Consistent marginals for the spin-½ Heisenberg J₁–J₄ chain

Each site n ∈ ℤ has a spin Sₙ of length ½ (ħ = 1), and

H = Σₙ [Sₙ·Sₙ₊₁ + Sₙ·Sₙ₊₄].

Bound the ground-state energy per site, e, by requiring a cluster's density matrix to look translation invariant.

Gaps and percentages come from the printed, rounded numbers.

On S₁…S₅, sharing each term equally among its copies gives

K = (1/4) (S₁·S₂ + S₂·S₃ + S₃·S₄ + S₄·S₅) + S₁·S₅,

whose translates add up to H. The sectors of K begin at −(3 + √26)/8 ≈ −1.0124 for total spin ½ (5 multiplets), −0.643 for 3/2 (4) and 0.5 for 5/2 (1). So e ≥ −1.013 (bounds are verified and rounded outwards). Averaged over translations, the true state has the same reduced density matrix (marginal) on S₁…S₄ and S₂…S₅, and minimizing ⟨K⟩ under that condition raises the bound to −0.876. To see what matters, each row below requires one more operator to have the same mean on all its copies in the cluster. Each was picked for its gain and simplicity, from up to 13 tried at that step.

operator | copies' means in the previous optimal density matrix | e ≥ | part of the full gain so far
Sₙ·Sₙ₊₁ | −0.05, −0.50, −0.50, −0.05 | −0.898 | 84%
Sₙ·Sₙ₊₂ | −0.002, −0.19, −0.002 | −0.876 | 100%

The multipliers of these conditions add terms that cancel between translates. Rounded, they give the certificate

K′ = 0.48 S₁·S₂ + 0.02 S₂·S₃ + 0.02 S₃·S₄ + 0.48 S₄·S₅ + S₁·S₅ + 0.12 S₁·S₃ − 0.24 S₂·S₄ + 0.12 S₃·S₅.

The sectors of K′ begin at −0.8785 for total spin ½, −0.843 for 3/2 and 0.5 for 5/2. So e ≥ −0.879. The last row's −0.876 uses the multipliers before rounding, in a separate certificate.

Matrix-product states of bond dimension χ give e ≤ −0.426 (χ = 2), −0.496 (χ = 4), −0.561 (χ = 8), −0.604 (χ = 16) and −0.612 (χ = 32). The best product state found has −0.431, so the correlation energy is about 0.181. The table's three lower bounds impose no condition, equal means for the terms of H, and equal marginals. The gap from the third to −0.612 is given relative to the correlation energy.

cluster | states | no condition | terms of H | marginals | gap | time
S₁…S₅ | 32 | −1.013 | −0.898 | −0.876 | 146% | 0.06 s
S₁…S₆ | 64 | −0.952 | −0.856 | −0.852 | 133% | 0.07 s
S₁…S₇ | 128 | −0.854 | −0.853 | −0.852 | 133% | 0.08 s
S₁…S₈ | 256 | −0.862 | −0.853 | −0.852 | 133% | 0.1 s
S₁…S₉ | 512 | −0.774 | −0.708 | −0.673 | 34% | 0.4 s
S₁…S₁₀ | 1024 | −0.765 | −0.697 | −0.664 | 29% | 5 s

Hence −0.664 ≤ e ≤ −0.612. The lower bound comes from the marginals on S₁…S₁₀, by a separate certificate that is not printed. On S₁…S₁₀, operators outside H close 39% of the gap left at −0.697.

uncertified mean | optimum on 5 spins | on 10 | trial state
Sₙ·Sₙ₊₁ | −0.286 | −0.261 | −0.274
Sₙ·Sₙ₊₄ | −0.589 | −0.402 | −0.339
Sₙ·Sₙ₊₂ | −0.022 | 0.015 | 0.021

The optimum has entropy 1.96 bits on S₁…S₅ but 2.80 on S₁…S₄, a drop that no translation-invariant state can have. On S₁…S₁₀ the drop is 0.40 bits.